Casimir bounds for a Heisenberg magnet on a graph of eleven sites and 13 bonds

Site i has spin sᵢ and spin vector Sᵢ (ħ = 1). Enclose the lowest eigenvalue E₀ of
  (a) H = S₁·S₂ + S₁·S₃ + S₂·S₄ + S₃·S₄ + S₃·S₅ + S₃·S₆ + S₄·S₇ + S₅·S₈ + S₆·S₇ + S₆·S₈ + S₆·S₉ + S₇·S₁₀ + S₁₀·S₁₁, with all spins 1/2
  (b) H = 2S₁·S₂ + S₁·S₃ + 2S₂·S₄ + S₃·S₄ + 2S₃·S₅ + 2S₃·S₆ + 2S₄·S₇ + 2S₅·S₈ + S₆·S₇ + S₆·S₈ + 2S₆·S₉ + 2S₇·S₁₀ + 2S₁₀·S₁₁, with spin 1/2 on sites 1, 3, 4, 6, 7, 10 and 11; 1 on sites 2, 5, 8 and 9
  (c) H = S₁·S₂ + S₁·S₃ + S₂·S₄ + S₃·S₄ + S₃·S₅ + S₃·S₆ + S₄·S₇ + S₅·S₈ + S₆·S₇ + S₆·S₈ + S₆·S₉ + S₇·S₁₀ + S₁₀·S₁₁, with spin 1/2 on sites 1, 2, 5, 6, 7, 8, 9 and 11; 1 on sites 3, 4 and 10

Bounds are rounded outwards (lower ones down, upper ones up). Percentages come from the rounded numbers as printed.

(a) Giving each term its own lowest eigenvalue, E₀ ≥ −39/4. Larger blocks can do better, and the addition of angular momenta solves some of them.

If the spins of two groups of sites add up to p ≥ q, the scalar product of their spin vectors is at least −q(p + 1). Allowing stars (a site with some of its neighbours), write H as the sum of the left sides in
  S₁·(S₂ + S₃) ≥ −(1/2)·2 = −1
  S₄·(S₂ + S₃ + S₇) ≥ −(1/2)·(5/2) = −5/4
  S₅·(S₃ + S₈) ≥ −1
  S₆·(S₃ + S₇ + S₈ + S₉) ≥ −(1/2)·3 = −3/2
  S₁₀·(S₇ + S₁₁) ≥ −1
So E₀ ≥ −23/4 = −5.75. Allowing bipartite blocks (two groups with every bond between them) gains nothing.

For an upper bound, take the state with
  S₂ + S₃ (spin 1) and S₁ + S₄ (spin 1) coupled to spin 0, with scalar product −2
  S₇ + S₁₁ (spin 1) and S₁₀ coupled to spin 1/2 up, with scalar product −1 and ⟨S₇ᶻ⟩ = ⟨S₁₁ᶻ⟩ = 1/3, ⟨S₁₀ᶻ⟩ = −1/6
  the singlets S₅·S₈ = S₆·S₉ = −3/4
In a group of sites at its largest spin p, Sᵢ acts as sᵢ/p times the group's spin, and an inner bond gives sᵢsⱼ. The moments follow from a rule: if spins p and q are coupled to total spin S with Sᶻ = S, the first has the mean z component [S(S+1) + p(p+1) − q(q+1)]/(2S + 2). A bond between separate factors of the state gives ⟨Sᵢᶻ⟩⟨Sⱼᶻ⟩. This gives ⟨H⟩ = −1/2 − 1/2 − 1/2 − 1/2 − 3/4 − 3/4 − 1/2 − 1/2 = −9/2 = −4.5.

Hence −5.75 ≤ E₀ ≤ −4.5, a gap of 28% of the trial energy's depth below the spectrum's mean (at 0). Numerically (uncertified) E₀ ≈ −5.3001, so the upper bound has 64% of the slack.

(b) Term by term, E₀ ≥ −85/4.

Allowing stars, write H as the sum of the left sides in
  S₁·S₂ ≥ −1
  S₁·(S₂ + S₃) ≥ −5/4
  S₄·(S₂ + S₇) ≥ −5/4
  S₄·(S₂ + S₃ + S₇) ≥ −3/2
  2S₅·(S₃ + S₈) ≥ −2·1·(5/2) = −5
  S₆·(S₃ + S₉) ≥ −5/4
  S₆·(S₃ + S₇ + S₈ + S₉) ≥ −(1/2)·4 = −2
  2S₁₀·(S₇ + S₁₁) ≥ −2·(1/2)·2 = −2
The shared terms add up: 1 + 1 = 2 for S₁·S₂, S₂·S₄, S₄·S₇, S₃·S₆, S₆·S₉. So E₀ ≥ −61/4 = −15.25. Allowing bipartite blocks gains nothing.

For an upper bound, take the state with
  S₁ + S₄ (spin 1) and S₂ coupled to spin 0, with scalar product −2
  S₃ + S₈ (spin 3/2) and S₅ coupled to spin 1/2 up, with scalar product −5/2 and ⟨S₃ᶻ⟩ = 5/18, ⟨S₅ᶻ⟩ = −1/3, ⟨S₈ᶻ⟩ = 5/9
  S₇ + S₁₁ (spin 1) and S₁₀ coupled to spin 1/2 up, with scalar product −1 and ⟨S₇ᶻ⟩ = ⟨S₁₁ᶻ⟩ = 1/3, ⟨S₁₀ᶻ⟩ = −1/6
  S₉ and S₆ coupled to spin 1/2 up, with scalar product −1 and ⟨S₆ᶻ⟩ = −1/6, ⟨S₉ᶻ⟩ = 2/3
This gives ⟨H⟩ = 2·(−1) + 2·(−1) + 2·(−5/6) + 2·(5/18)·(−1/6) + 2·(−5/3) + (−1/6)·(1/3) + (−1/6)·(5/9) + 2·(−1) + 2·(−1/2) + 2·(−1/2) = −715/54 ≤ −13.2407.

Hence −15.25 ≤ E₀ ≤ −13.2407, a gap of 15% of the trial energy's depth below the spectrum's mean (at 0). Numerically E₀ ≈ −14.3148, so the upper bound has 53% of the slack.

(c) Term by term, E₀ ≥ −51/4.

Allowing stars, write H as the sum of the left sides in
  S₁·(S₂ + S₃) ≥ −5/4
  S₄·(S₂ + S₃ + S₇) ≥ −1·3 = −3
  S₅·(S₃ + S₈) ≥ −5/4
  S₆·(S₃ + S₇ + S₈ + S₉) ≥ −(1/2)·(7/2) = −7/4
  S₁₀·(S₇ + S₁₁) ≥ −1·2 = −2
So E₀ ≥ −37/4 = −9.25. Allowing bipartite blocks gains nothing.

For an upper bound, take the state with
  S₁ + S₄ + S₅ + S₆ (spin 5/2) and S₂ + S₃ + S₈ (spin 2) coupled to spin 1/2 up, with scalar product −7 and ⟨S₁ᶻ⟩ = ⟨S₅ᶻ⟩ = ⟨S₆ᶻ⟩ = 7/30, ⟨S₂ᶻ⟩ = ⟨S₈ᶻ⟩ = −1/6, ⟨S₃ᶻ⟩ = −1/3, ⟨S₄ᶻ⟩ = 7/15
  S₇ + S₁₁ (spin 1) and S₁₀ coupled to spin 0, with scalar product −2
  S₉ᶻ = −1/2
This gives ⟨H⟩ = −7/20 − 7/10 − 7/10 − 7/5 − 7/10 − 7/10 − 7/20 − 7/20 + (7/30)·(−1/2) − 1 − 1 = −221/30 ≤ −7.3666.

Hence −9.25 ≤ E₀ ≤ −7.3666, a gap of 26% of the trial energy's depth below the spectrum's mean (at 0). Numerically E₀ ≈ −8.4463, so the upper bound has 57% of the slack.